Casimir bounds for spins 1/2 on a tube of 4 stacked squares

All 16 sites have spin s = 1/2. H = Σ J Sᵢ·Sⱼ over 28 bonds:
J = 1 on 1–2, 1–4, 1–5, 2–3, 2–6, 3–4, 3–7, 4–8, 5–6, 5–8, 5–9, 6–7, 6–10, 7–8, 7–11, 8–12, 9–10, 9–12, 9–13, 10–11, 10–14, 11–12, 11–15, 12–16, 13–14, 13–16, 14–15, 15–16
Bound E₀, the lowest of its 65,536 energies, by splitting H into solvable pieces.

Bounds, including those in the coupled state's steps, are rounded outwards (lower ones down, upper ones up). Gaps, the slack and its shares come from the printed numbers.

If H is a sum of pieces, E₀ is at least the sum of their lowest eigenvalues. S(A) sums the spins on the sites A, so S(A)² = Σ s(s+1) + 2Σ Sᵢ·Sⱼ. Two such spins of sizes a and b, coupled to c (written a ⊗ b → c), have S(A)·S(B) = [c(c+1) − a(a+1) − b(b+1)]/2. Images are under the 16 symmetries generated by (1 2)(3 4)(5 6)(7 8)(9 10)(11 12)(13 14)(15 16), (2 4)(6 8)(10 12)(14 16) and (1 13)(2 14)(3 15)(4 16)(5 9)(6 10)(7 11)(8 12).

Minimizing each bond, E₀ ≥ −28×(1/2)×(1/2 + 1) = −21. That would need S₅·S(1,6,8,9) = −4×0.75 = −3, below its minimum −1.5.

A star is a site with some of its neighbours. A linear program shares the couplings among stars:
  0.5 S₅·S(1,6,8,9) ≥ −0.5×(1/2)×(2 + 1) = −0.75 [8 images]
  0.5 S₁·S(2,4,5) ≥ −0.5×(1/2)×(3/2 + 1) = −0.625 [8 images]
Pairs in several pieces get their full J: 2×0.5 = 1 on 1–2, 1–5, 5–6, 5–9 (and pairs equivalent by symmetry). So E₀ ≥ −8×0.75 − 8×0.625 = −11. Bicliques such as S(1,3)·S(2,4) gain nothing.

Any state's mean energy bounds E₀ from above. A collinear state with 2, 4, 5, 7, 10, 12, 13, 15 down satisfies every bond and gives −28×0.25 = −7. In a coupled state Sᵢ acts as gᵢS(A) (projection theorem), with g = 1 at first. Joining A to B adds the energy K times the product S(A)·S(B), where K = Σ J gᵢgⱼ over the bonds between them:
  Align S(2,4,7) to 3/2: g = 1/3.
  Align S(11,14,16) to 3/2: g = 1/3.
  S(11,14,16) with S₁₅, 3/2 ⊗ 1/2 → 1: product (2 − 3.75 − 0.75)/2 = −1.25, K = 3×1×(1/3) = 1, energy −1.25; g scales by (3.75 − 1.25)/2 = 5/4 and −1/4.
  S₉ with S(11,14,15,16), 1/2 ⊗ 1 → 3/2: product (3.75 − 0.75 − 2)/2 = 0.5, K = 0, energy 0; g scales by (0.75 + 0.5)/3.75 = 1/3 and 2/3.
  S(2,4,7) with S₃, 3/2 ⊗ 1/2 → 1: product (2 − 3.75 − 0.75)/2 = −1.25, K = 3×1×(1/3) = 1, energy −1.25; g scales by (3.75 − 1.25)/2 = 5/4 and −1/4.
  S(9,11,14,15,16) with S₁₃, 3/2 ⊗ 1/2 → 1: product (2 − 3.75 − 0.75)/2 = −1.25, K = 1×(1/3) + 2×1×(5/18) = 8/9, energy −10/9; g scales by (3.75 − 1.25)/2 = 5/4 and −1/4.
  S(2,3,4,7) with S₅, 1 ⊗ 1/2 → 3/2: product (3.75 − 2 − 0.75)/2 = 0.5, K = 0, energy 0; g scales by (2 + 0.5)/3.75 = 2/3 and 1/3.
  S₈ with S(9,11,13,14,15,16), 1/2 ⊗ 1 → 3/2: product (3.75 − 0.75 − 2)/2 = 0.5, K = 0, energy 0; g scales by (0.75 + 0.5)/3.75 = 1/3 and 2/3.
  S(8,9,11,13,14,15,16) with S₁₂, 3/2 ⊗ 1/2 → 1: product (2 − 3.75 − 0.75)/2 = −1.25, K = 1×(1/3) + 1×(5/18) + 2×1×(25/108) = 29/27, energy −145/108; g scales by (3.75 − 1.25)/2 = 5/4 and −1/4.
  S₁ with S(2,3,4,5,7), 1/2 ⊗ 3/2 → 1: product (2 − 0.75 − 3.75)/2 = −1.25, K = 2×1×(5/18) + 1×(1/3) = 8/9, energy −10/9; g scales by (0.75 − 1.25)/2 = −1/4 and 5/4.
  S₆ with S(8,9,11…16), 1/2 ⊗ 1 → 3/2: product (3.75 − 0.75 − 2)/2 = 0.5, K = 0, energy 0; g scales by (0.75 + 0.5)/3.75 = 1/3 and 2/3.
  S(1…5,7) with S₁₀, 1 ⊗ 1/2 → 3/2: product (3.75 − 2 − 0.75)/2 = 0.5, K = 0, energy 0; g scales by (2 + 0.5)/3.75 = 2/3 and 1/3.
  S(1…5,7,10) with S(6,8,9,11…16), 3/2 ⊗ 3/2 → 0: product (0 − 3.75 − 3.75)/2 = −3.75, K > 0.87850, energy < −3.2943.
So E₀ ≤ −2×1.25 − 2×10/9 − 145/108 − 3.2943 < −9.359, with S = 0.

method | certified E₀ | relative gap to −10.264
28 bonds | ≥ −21.000 | 105%
+ 120 stars | ≥ −11.000 | 7.2%
+ 16 bicliques | ≥ −11.000 | 7.2%
+ mixtures of S(A)², S(B)², S(A)·S(B) on pairs, ≤ 6 connected sites, stars or bicliques (0.1 s) | ≥ −11.000 | 7.2%
SDP, ⟨O†O⟩ ≥ 0 for O linear in the spins (16 moments, <0.1 s) | ≥ −21.001 | 105%
SDP, O quadratic (448 moments, 0.7 s) | ≥ −10.376 | 1.1%
collinear | ≤ −7.000 | 32%
coupled | ≤ −9.359 | 8.8%
matrix-product state (70 multiplets kept, S = 0, 1 s) | ≤ −10.264 | 0

Uncertified ⟨Sᵢ·Sⱼ⟩, averaged over images, in the matrix-product state (coupled state in brackets): −0.413 (−0.382) on 1–2, −0.357 (−0.341) on 1–5, −0.361 (−0.292) on 5–6, −0.306 (−0.310) on 5–9. The last split's slack, −10.264 + 11 = 0.736, divides among its pieces by how far their means in that state (from unrounded correlations) exceed their minima:
piece | mean | minimum | share with images
0.5 S₅·S(1,6,8,9) | −0.6918 | −0.75 | 63%
0.5 S₁·S(2,4,5) | −0.5912 | −0.625 | 37%